Casimir bounds for Ni₆Cu₄ as a 2×5 grid

Sites 1, 5, 6, 10 are Cu²⁺ (s = 1/2); sites 2, 3, 4, 7, 8, 9 are Ni²⁺ (s = 1). H = Σ J Sᵢ·Sⱼ over 13 bonds (model values, cm⁻¹):
J = 60 on 1–2, 4–5, 6–7, 9–10
J = 12 on 2–3, 2–7, 3–4, 3–8, 4–9, 7–8, 8–9
J = 10 on 1–6, 5–10
Bound E₀, the lowest of its 11,664 energies, by splitting H into solvable pieces.

Bounds are rounded outwards (lower ones down, upper ones up). Gaps, the slack and its shares come from the printed numbers.

If H is a sum of pieces, E₀ is at least the sum of their lowest eigenvalues. S(A) sums the spins on the sites A, so S(A)² = Σ s(s+1) + 2Σ Sᵢ·Sⱼ. Two such spins of sizes a and b, coupled to c (written a ⊗ b → c), have S(A)·S(B) = [c(c+1) − a(a+1) − b(b+1)]/2. Images are under the 4 symmetries generated by (1 5)(2 4)(6 10)(7 9) and (1 6)(2 7)(3 8)(4 9)(5 10).

Minimizing each bond, E₀ ≥ −4×60×(1/2)×(1 + 1) − 2×10×(1/2)×(1/2 + 1) − 7×12×1×(1 + 1) = −423. That would need S₃·S(2,4,8) = −3×2 = −6, below its minimum −4.

A star is a site with some of its neighbours. A linear program shares the couplings among stars:
  6 S₂·S(1,3,7) ≥ −6×1×(5/2 + 1) = −21; likewise S₄·S(3,5,9), S₇·S(2,6,8) and S₉·S(4,8,10)
  6 S₃·S(2,4,8) ≥ −6×1×(3 + 1) = −24; likewise S₈·S(3,7,9)
  5 S₁·S(2,6) ≥ −5×(1/2)×(3/2 + 1) = −6.25; likewise S₅·S(4,10), S₆·S(1,7) and S₁₀·S(5,9)
  49 S₁·S₂ ≥ −49×(1/2)×(1 + 1) = −49; likewise S₄·S₅, S₆·S₇ and S₉·S₁₀
Pairs in several pieces get their full J: 49 + 6 + 5 = 60 on 1–2; 2×5 = 10 on 1–6; 2×6 = 12 on 2–3, 2–7, 3–8 (and pairs equivalent by symmetry). So E₀ ≥ −4×21 − 2×24 − 4×6.25 − 4×49 = −353. Bicliques such as S(1,7)·S(2,6) gain nothing.

Any state's mean energy bounds E₀ from above. A collinear state with 2, 4, 6, 8, 10 down satisfies every bond and gives −4×30 − 7×12 − 2×2.5 = −209. In a coupled state Sᵢ acts as gᵢS(A) (projection theorem), with g = 1 at first. Joining A to B adds the energy K times the product S(A)·S(B), where K = Σ J gᵢgⱼ over the bonds between them:
  S₄ with S₅, 1 ⊗ 1/2 → 1/2: product (0.75 − 2 − 0.75)/2 = −1, K = 60, energy −60; g scales by (2 − 1)/0.75 = 4/3 and −1/3.
  S₁ with S₂, 1/2 ⊗ 1 → 1/2: product (0.75 − 0.75 − 2)/2 = −1, K = 60, energy −60; g scales by (0.75 − 1)/0.75 = −1/3 and 4/3.
  S(1,2) with S₈, 1/2 ⊗ 1 → 3/2: product (3.75 − 0.75 − 2)/2 = 0.5, K = 0, energy 0; g scales by (0.75 + 0.5)/3.75 = 1/3 and 2/3.
  S₉ with S₁₀, 1 ⊗ 1/2 → 1/2: product (0.75 − 2 − 0.75)/2 = −1, K = 60, energy −60; g scales by (2 − 1)/0.75 = 4/3 and −1/3.
  S₃ with S(9,10), 1 ⊗ 1/2 → 3/2: product (3.75 − 2 − 0.75)/2 = 0.5, K = 0, energy 0; g scales by (2 + 0.5)/3.75 = 2/3 and 1/3.
  S(3,9,10) with S(4,5), 3/2 ⊗ 1/2 → 1: product (2 − 3.75 − 0.75)/2 = −1.25, K = 12×(2/3)×(4/3) + 12×(4/9)×(4/3) + 10×(−1/3)×(−1/9) = 490/27, energy −1225/54; g scales by (3.75 − 1.25)/2 = 5/4 and −1/4.
  S₆ with S₇, 1/2 ⊗ 1 → 1/2: product (0.75 − 0.75 − 2)/2 = −1, K = 60, energy −60; g scales by (0.75 − 1)/0.75 = −1/3 and 4/3.
  S(3,4,5,9,10) with S(6,7), 1 ⊗ 1/2 → 3/2: product (3.75 − 2 − 0.75)/2 = 0.5, K = 0, energy 0; g scales by (2 + 0.5)/3.75 = 2/3 and 1/3.
  S(1,2,8) with S(3…7,9,10), 3/2 ⊗ 3/2 → 0: product (0 − 3.75 − 3.75)/2 = −3.75, K = 10×(−1/9)×(−1/9) + 12×(4/9)×(5/9) + 12×(4/9)×(4/9) + 12×(5/9)×(2/3) + 12×(4/9)×(2/3) + 12×(10/27)×(2/3) = 1330/81, energy −3325/54.
So E₀ ≤ −4×60 − 1225/54 − 3325/54 = −8755/27, with S = 0.

method | certified E₀ | relative gap to −331.74
13 bonds | ≥ −423.00 | 28%
+ 28 stars | ≥ −353.00 | 6.4%
+ 4 bicliques | ≥ −353.00 | 6.4%
+ mixtures of S(A)², S(B)², S(A)·S(B) (0.2 s) | ≥ −353.00 | 6.4%
SDP, ⟨O†O⟩ ≥ 0 for O linear in the spins (15 moments, <0.1 s) | ≥ −476.94 | 44%
SDP, O quadratic (255 moments, 0.1 s) | ≥ −332.30 | 0.17%
collinear | ≤ −209.00 | 37%
coupled | ≤ −324.25 | 2.3%
diagonalization (blocks ≤ 530, 0.1 s) | −331.75 to −331.74 | 0

Uncertified ⟨Sᵢ·Sⱼ⟩, averaged over images, in the ground state (coupled state in brackets): −0.980 (−1.000) on 1–2, −0.138 (−0.046) on 1–6, −1.099 (−1.019) on 2–3, −1.000 (−0.741) on 2–7, −1.417 (−1.389) on 3–8. The last split's slack, −331.74 + 353 = 21.26, divides among its pieces by how far their means in that state (from unrounded correlations) exceed their minima:
piece | mean | minimum | share with images
6 S₂·S(1,3,7) | −18.47 | −21 | 48%
6 S₃·S(2,4,8) | −21.7 | −24 | 22%
49 S₁·S₂ | −48.03 | −49 | 18%
5 S₁·S(2,6) | −5.59 | −6.25 | 12%

Diagonalization finds S = 0 for the ground state. It puts other total spins, led by 1, above −318.46, so at least 13.28 cm⁻¹ higher.